A one-dimensional cluster ABCD with contact forces

The real line holds one particle A of mass 2, one particle B of mass 2, one particle C of mass 1 and one particle D of mass 2. H = Σpᵢ²/2mᵢ + Σgᵢⱼδ(xᵢ − xⱼ) over six pairs (ħ = 1), where g(AB) = −4, g(AC) = −2, g(AD) = 0, g(BC) = −1, g(BD) = −2 and g(CD) = −1. Is ABCD stable, and where is the bottom E of its spectrum?

Decimal bounds, including those on the margin of stability, are rounded outwards (lower ones down, upper ones up). Percentages come from the printed bounds.

A pair of reduced mass μ has the cusp exp(−κ|x|), with κ = −μg: κ(AB) = 4 × 1 = 4, κ(AC) = 2 × 2/3 = 4/3, κ(AD) = 0 × 1 = 0, κ(BC) = 1 × 2/3 = 2/3, κ(BD) = 2 × 1 = 2 and κ(CD) = 1 × 2/3 = 2/3. So AB is bound at −½ × 4 × 4 = −8, AC is bound at −½ × 4/3 × 2 = −4/3, BC is bound at −½ × 2/3 × 1 = −1/3, BD is bound at −½ × 2 × 2 = −2 and CD is bound at −½ × 2/3 × 1 = −1/3.

Hall–Post: the internal kinetic energy is the sum of the pairs' relative ones with weights (mᵢ + mⱼ)/7, and each weight divides that pair's energy. That gives E ≥ −8/(4/7) − (4/3)/(3/7) − (1/3)/(3/7) − 2/(4/7) − (1/3)/(3/7) = −133/6 ≥ −22.1667.

Barta: E is at least the least Hψ/ψ of any positive ψ. The product ψ of the six cusps cancels every δ, and decays in each gap at the rate a = Σκ of the pairs spanning it. With vᵢ = −∂ᵢ ln ψ/mᵢ, the twelve orderings up to reflection have
ordering | a | v | Hψ/ψ = −Σ½mv² | probability
ABCD | 16/3, 4, 8/3 | −8/3, 2/3, 4/3, 4/3 | −92/9 | 20/177
ABDC | 16/3, 4, 8/3 | −8/3, 2/3, 2/3, 8/3 | −104/9 | 20/177
ACBD | 16/3, 16/3, 8/3 | −8/3, 0, 4/3, 4/3 | −32/3 | 5/59
ACDB | 16/3, 16/3, 20/3 | −8/3, 0, −2/3, 10/3 | −56/3 | 2/59
ADBC | 16/3, 8, 8/3 | −8/3, −4/3, 8/3, 8/3 | −176/9 | 10/177
ADCB | 16/3, 8, 20/3 | −8/3, −4/3, 4/3, 10/3 | −188/9 | 4/177
BACD | 20/3, 4, 8/3 | −10/3, 4/3, 4/3, 4/3 | −140/9 | 16/177
BADC | 20/3, 4, 8/3 | −10/3, 4/3, 2/3, 8/3 | −152/9 | 16/177
BCAD | 20/3, 8, 8/3 | −10/3, −4/3, 8/3, 4/3 | −188/9 | 8/177
BDAC | 20/3, 16/3, 8/3 | −10/3, 2/3, 4/3, 8/3 | −152/9 | 4/59
CABD | 8/3, 16/3, 8/3 | −8/3, −4/3, 4/3, 4/3 | −80/9 | 10/59
CBAD | 8/3, 8, 8/3 | −8/3, −8/3, 8/3, 4/3 | −176/9 | 20/177
The least value, in ADCB and BCAD, proves E ≥ −188/9 ≥ −20.8889. The probabilities go as 1/Πa, and averaging gives E ≤ −7600/531 ≤ −14.3126.

The v need not be a gradient. Squaring ∂ᵢ + mᵢvᵢ proves E ≥ −max Σ½mv² whenever the separation speeds of two neighbours, before and after their exchange, add up to at least −2g: 8 for AB, 4 for AC, 0 for AD, 2 for BC, 4 for BD and 2 for CD. The optimum rounds to this, with v reversed and negated in mirror images.
ordering | v | Σ½mv²
ABCD | −3.2, 0.76, 1.39, 1.74 | 14.81125
ABDC | −3.08, 0.62, 1.09, 2.74 | 14.8127
ACBD | −3.08, −0.17, 1.2, 1.95 | 14.74335
ACDB | −2.51, −0.07, −0.36, 2.89 | 14.78425
ADBC | −2.22, −1.28, 2.25, 2.49 | 14.72935
ADCB | −2.17, −1.21, 1.08, 2.84 | 14.8218
BACD | −3.2, 0.84, 1.53, 1.61 | 14.70815
BADC | −3.11, 1.19, 0.63, 2.55 | 14.73635
BCAD | −2.82, −1.14, 2.17, 1.21 | 14.7752
BDAC | −3.08, 0.58, 1.14, 2.7 | 14.7674
CABD | −3.06, −1.97, 1.58, 1.92 | 14.7455
CBAD | −2.55, −2.23, 2.22, 1.28 | 14.79095
In CBAD, for instance, CB has 0.32 + 1.68 = 2 with BCAD, BA has 4.45 + 3.55 = 8 with CABD and AD has −0.94 + 0.94 = 0 with CBDA. Hence E ≥ −14.8218.

For an upper bound, let the rate in a gap depend freely on the two groups that it separates: a = 5.7 for A–BCD, 6.3 for B–ACD, 2.7 for C–ABD, 3.1 for D–ABC, 4.4 for AB–CD, 5.9 for AC–BD and 7.5 for AD–BC.
ordering | probability | v | Σ½mv² | contacts Σga
ABCD | 0.0972 | −2.85, 0.65, 1.3, 1.55 | 11.79 | −22.8 − 4.4 − 3.1 = −30.3
ABDC | 0.1116 | −2.85, 0.65, 0.85, 2.7 | 12.91 | −22.8 − 8.8 − 2.7 = −34.3
ACBD | 0.0725 | −2.85, −0.2, 1.4, 1.55 | 12.51 | −11.4 − 5.9 − 6.2 = −23.5
ACDB | 0.0357 | −2.85, −0.2, −0.2, 3.15 | 18.11 | −11.4 − 5.9 − 12.6 = −29.9
ADBC | 0.0655 | −2.85, −0.9, 2.4, 2.7 | 18.34 | −15 − 2.7 = −17.7
ADCB | 0.0281 | −2.85, −0.9, 1.2, 3.15 | 19.58 | −7.5 − 6.3 = −13.8
BACD | 0.0880 | −3.15, 0.95, 1.3, 1.55 | 14.07 | −25.2 − 8.8 − 3.1 = −37.1
BADC | 0.1010 | −3.15, 0.95, 0.85, 2.7 | 15.19 | −25.2 − 2.7 = −27.9
BCAD | 0.0516 | −3.15, −1.2, 2.2, 1.55 | 17.89 | −6.3 − 15 = −21.3
BDAC | 0.0753 | −3.15, 0.2, 1.6, 2.7 | 16.17 | −12.6 − 5.4 = −18
CABD | 0.1531 | −2.7, −1.6, 1.4, 1.55 | 10.57 | −5.4 − 23.6 − 6.2 = −35.2
CBAD | 0.1204 | −2.7, −2.4, 2.2, 1.55 | 16.65 | −2.7 − 30 = −32.7
The unrounded entries give E ≤ −14.5282, and sums of 3, 8 and 24 such functions give −14.5661, −14.6059 and −14.6174 (0.85 s).

Against E ≤ −14.6174, relative gaps are 52% for Hall–Post, 43% for Barta and 1.0% for the unrounded v, whose bound is −14.7665 (20 ms). Uncertified, the optimum's multipliers (and the trial state) give probability 0.130 (0.145) to CABD, 0.131 (0.123) to CBAD and 0.107 (0.113) to ABDC, the trial state's three likeliest orderings, while ⟨δ⟩ is 4.22 (4.20) for AB, 2.04 (2.03) for AC, 1.77 (1.90) for AD, 1.86 (1.87) for BC, 2.56 (2.46) for BD and 1.57 (1.58) for CD.

The same bound on the fragments gives thresholds of at least −10.9118 for D + ABC, at least −10.4810 for C + ABD, −25/3 for AB + CD, −10/3 for AC + BD, at least −3.2034 for A + BCD, at least −1.8356 for B + ACD and −1/3 for AD + BC. So ABCD is stable, by at least 3.7056, or about 25% of |E|.